Order of two Bloch levels at k = (1, 0, 0) in a base-centred orthorhombic lattice with space group Ccce

A particle in the infinite continuum has H = −∇² + V, with

V = −8 C₁ + 8 C₂
C₁ = sin 2x sin 2y cos z
C₂ = cos 3x sin y sin z

The coordinates are the phases bᵢ·r of the conventional cell's reciprocal basis, so ∇² = ∂x² + 1.5∂y² + 2∂z², with energies in units of ħ²b₁²/2m. Reciprocal vectors G = (h, j, l) have integer entries with h + j even, and |G|² = h² + 1.5j² + 2l².

At Bloch vector k = (1, 0, 0), sector A is even under (x, y, z) → (x, −y, z + π), and odd under (−x + π, y, z + π) and (x + π, y, −z). Sector B is even under (−x + π, y, z + π) and (x, −y, z + π), and odd under (−x, −y, −z). Bound their lowest levels, E_A and E_B, and Δ = E_B − E_A.

Bounds are rounded outwards (lower ones down, upper ones up). Percentages, and bounds on Δ for this V, come from the printed numbers.

Term by term V ≥ −(8×1 + 8×1) = −16, and subdividing the cell proves V ≥ v = −9.52.

Sector A has symmetrized waves of kinetic energy 1, 3.5, 7, …, of which 14 are needed.

function | kinetic energy t | mean square
f₁ = cos x | 1 | 1/2
f₂ = cos x cos 2y | 7 | 1/4
f₃ = cos 2x sin y sin z | 7.5 | 1/8
f₄ = sin x sin 2y cos z | 9 | 1/8
f₅ = cos x cos 2z | 9 | 1/4
f₆ = cos x cos 2y cos 2z | 15 | 1/8
f₇ = sin 3x sin 2y cos z | 17 | 1/8
f₈ = cos 4x sin y sin z | 19.5 | 1/8
f₉ = cos 5x | 25 | 1/2
f₁₀ = sin 4x cos y sin 2z | 25.5 | 1/8
f₁₁ = cos 5x cos 2y | 31 | 1/4
f₁₂ = cos 5x cos 2z | 33 | 1/4
f₁₃ = sin 4x cos 3y sin 2z | 37.5 | 1/8
f₁₄ = cos 5x cos 2y cos 2z | 39 | 1/8

C₁f₁ = (1/2) f₄ + (1/2) f₇
C₂f₁ = (1/2) f₃ + (1/2) f₈
Vf₁ = 4 f₃ − 4 f₄ − 4 f₇ + 4 f₈
C₁f₃ = (1/8) f₁₀ − (1/8) f₁₃
C₂f₃ = (1/8) f₁ − (1/8) f₂ − (1/8) f₅ + (1/8) f₆ + (1/8) f₉ − (1/8) f₁₁ − (1/8) f₁₂ + (1/8) f₁₄
Vf₃ = f₁ − f₂ − f₅ + f₆ + f₉ − f₁₀ − f₁₁ − f₁₂ + f₁₃ + f₁₄

So f₁ has energy θ = 1, and squared couplings (after normalization) w₃ = 4²/4 = 4, w₄ = 4²/4 = 4, w₇ = 4²/4 = 4 and w₈ = 4²/4 = 4. Orthogonal to f₁ and f₃, H ≥ t + v ≥ 3.5 − 9.52 = −6.02. So E = −6.03 is a lower bound if the Schur complement of H − E on f₁ and f₃ is nonnegative. Each other function lowers that by at most the product of its couplings over t + v − E, which leaves 1/2 × [[a, b], [b, c]], with
a = 7.03 − 4/5.51 − 4/13.51 − 4/16.01 ≥ 5.758
c = 3.3825 − 0.5/3.51 − 0.5/5.51 − 0.25/11.51 − 1/21.51 − 0.25/22.01 − 0.5/27.51 − 0.5/29.51 − 0.25/34.01 − 0.25/35.51 ≥ 3.02
b = 1
As a > 0 and ac ≥ b², E_A ≥ −6.03. From above, f₁ + u f₃ has energy (1 + 2 u + 1.875 u²)/(1 + 0.25 u²), and u = −0.57 gives E_A ≤ 0.44.

Sector B starts at t = 1, 7, 7.5, …, of which 16 are needed.

function | t | mean square
g₁ = sin x | 1 | 1/2
g₂ = sin x cos 2y | 7 | 1/4
g₃ = sin 2x sin y sin z | 7.5 | 1/8
g₄ = cos x sin 2y cos z | 9 | 1/8
g₅ = sin x cos 2z | 9 | 1/4
g₆ = cos y sin 2z | 9.5 | 1/4
g₇ = sin x cos 2y cos 2z | 15 | 1/8
g₈ = cos 3x sin 2y cos z | 17 | 1/8
g₉ = sin 4x sin y sin z | 19.5 | 1/8
g₁₀ = cos 3y sin 2z | 21.5 | 1/4
g₁₁ = sin 5x | 25 | 1/2
g₁₂ = cos 4x cos y sin 2z | 25.5 | 1/8
g₁₃ = sin 5x cos 2y | 31 | 1/4
g₁₄ = sin 5x cos 2z | 33 | 1/4
g₁₅ = cos 4x cos 3y sin 2z | 37.5 | 1/8
g₁₆ = sin 5x cos 2y cos 2z | 39 | 1/8

C₁g₁ = (1/2) g₄ − (1/2) g₈
C₂g₁ = −(1/2) g₃ + (1/2) g₉
Vg₁ = −4 g₃ − 4 g₄ + 4 g₈ + 4 g₉
C₁g₃ = (1/8) g₆ − (1/8) g₁₀ − (1/8) g₁₂ + (1/8) g₁₅
C₂g₃ = −(1/8) g₁ + (1/8) g₂ + (1/8) g₅ − (1/8) g₇ + (1/8) g₁₁ − (1/8) g₁₃ − (1/8) g₁₄ + (1/8) g₁₆
Vg₃ = −g₁ + g₂ + g₅ − g₆ − g₇ + g₁₀ + g₁₁ + g₁₂ − g₁₃ − g₁₄ − g₁₅ + g₁₆

Here θ = 1, and w₃ = 4²/4 = 4, w₄ = 4²/4 = 4, w₈ = 4²/4 = 4 and w₉ = 4²/4 = 4. Keeping g₁ and g₃, with E = −2.89 below 7 − 9.52:
a = 3.89 − 4/2.37 − 4/10.37 − 4/12.87 ≥ 1.505
c = 2.5975 − 0.5/0.37 − 0.5/2.37 − 0.5/2.87 − 0.25/8.37 − 0.5/14.87 − 1/18.37 − 0.25/18.87 − 0.5/24.37 − 0.5/26.37 − 0.25/30.87 − 0.25/32.37 ≥ 0.674
b = −1
As a > 0 and ac ≥ b², E_B ≥ −2.89. From above, g₁ + u g₃ has energy (1 − 2 u + 1.875 u²)/(1 + 0.25 u²), and u = 0.57 gives E_B ≤ 0.44.

So far −3.33 ≤ Δ ≤ 6.47, which leaves the order open. Now let P project on a sector's n functions of least kinetic energy, listed above or not. Ritz's upper bound ignores the rest. Schur's lower bound keeps the couplings to them, but lowers V to −9.52 among them. Aronszajn's lowers W = V + 9.52 ≥ 0 to WP(PWP)⁻¹PW, and also bounds the second level, which Temple's inequality needs.

sector | n | Ritz (upper) | Schur | Aronszajn | Temple | (upper − best lower)/splitting | time
A | 1 | 1.00 | −6.03 | −6.03 | no bound | 1.6×10⁴% | 4 ms
A | 3 | 1.00 | −3.70 | −2.94 | no bound | 9040% | 4 ms
A | 7 | −0.02 | −0.91 | −0.81 | −13.41 | 1813% | 4 ms
A | 16 | −0.443 | −0.532 | −0.524 | −1.481 | 186% | 5 ms
A | 36 | −0.489 | −0.509 | −0.508 | −0.818 | 44% | 8 ms
A | 80 | −0.50396 | −0.50423 | −0.50423 | −0.51299 | 0.62% | 18 ms
A | 179 | −0.5041950 | −0.5041965 | −0.5041964 | −0.5042771 | 0.0032% | 67 ms
A | 341 | −0.50419629 | −0.50419630 | −0.50419633 | −0.50419655 | 2.3×10⁻⁵% | 0.3 s
B | 1 | 1.00 | −3.57 | −2.94 | no bound | 9040% | 5 ms
B | 3 | 0.42 | −2.43 | −2.02 | no bound | 5598% | 5 ms
B | 7 | −0.03 | −0.96 | −0.84 | −2.48 | 1858% | 6 ms
B | 16 | −0.474 | −0.584 | −0.572 | −0.878 | 225% | 6 ms
B | 37 | −0.539 | −0.550 | −0.550 | −0.616 | 25% | 9 ms
B | 82 | −0.54752 | −0.54783 | −0.54782 | −0.55095 | 0.69% | 23 ms
B | 181 | −0.5477806 | −0.5477826 | −0.5477826 | −0.5478192 | 0.0046% | 73 ms
B | 338 | −0.54778238 | −0.54778240 | −0.54778243 | −0.54778252 | 4.6×10⁻⁵% | 0.3 s

Hence −0.04358611 ≤ Δ ≤ −0.04358608, and B is lower. Among all the levels at this k (uncertified), E_A is band 2 and E_B is band 1.

First-order perturbation theory gives Δ = 0, missing the splitting. Second order gives 1 − 4/6.5 − 4/8 − 4/16 − 4/18.5 ≈ −0.5816 for A, which is provably too low, by about 178% of |Δ|. For B it gives 1 − 4/6.5 − 4/8 − 4/16 − 4/18.5 ≈ −0.5816, which is provably too low, by about 78% of |Δ|.

With λV in place of V, second order predicts Δ ≈ 0 at every λ.

λ | certified Δ
−1 | [−0.0436, −0.0435]
0.25 | [−0.000295, −0.000294]
0.5 | [−0.00423, −0.00422]
1 | [−0.0436, −0.0435]
2 | [−0.143, −0.142]
4 | [−0.0622, −0.0619]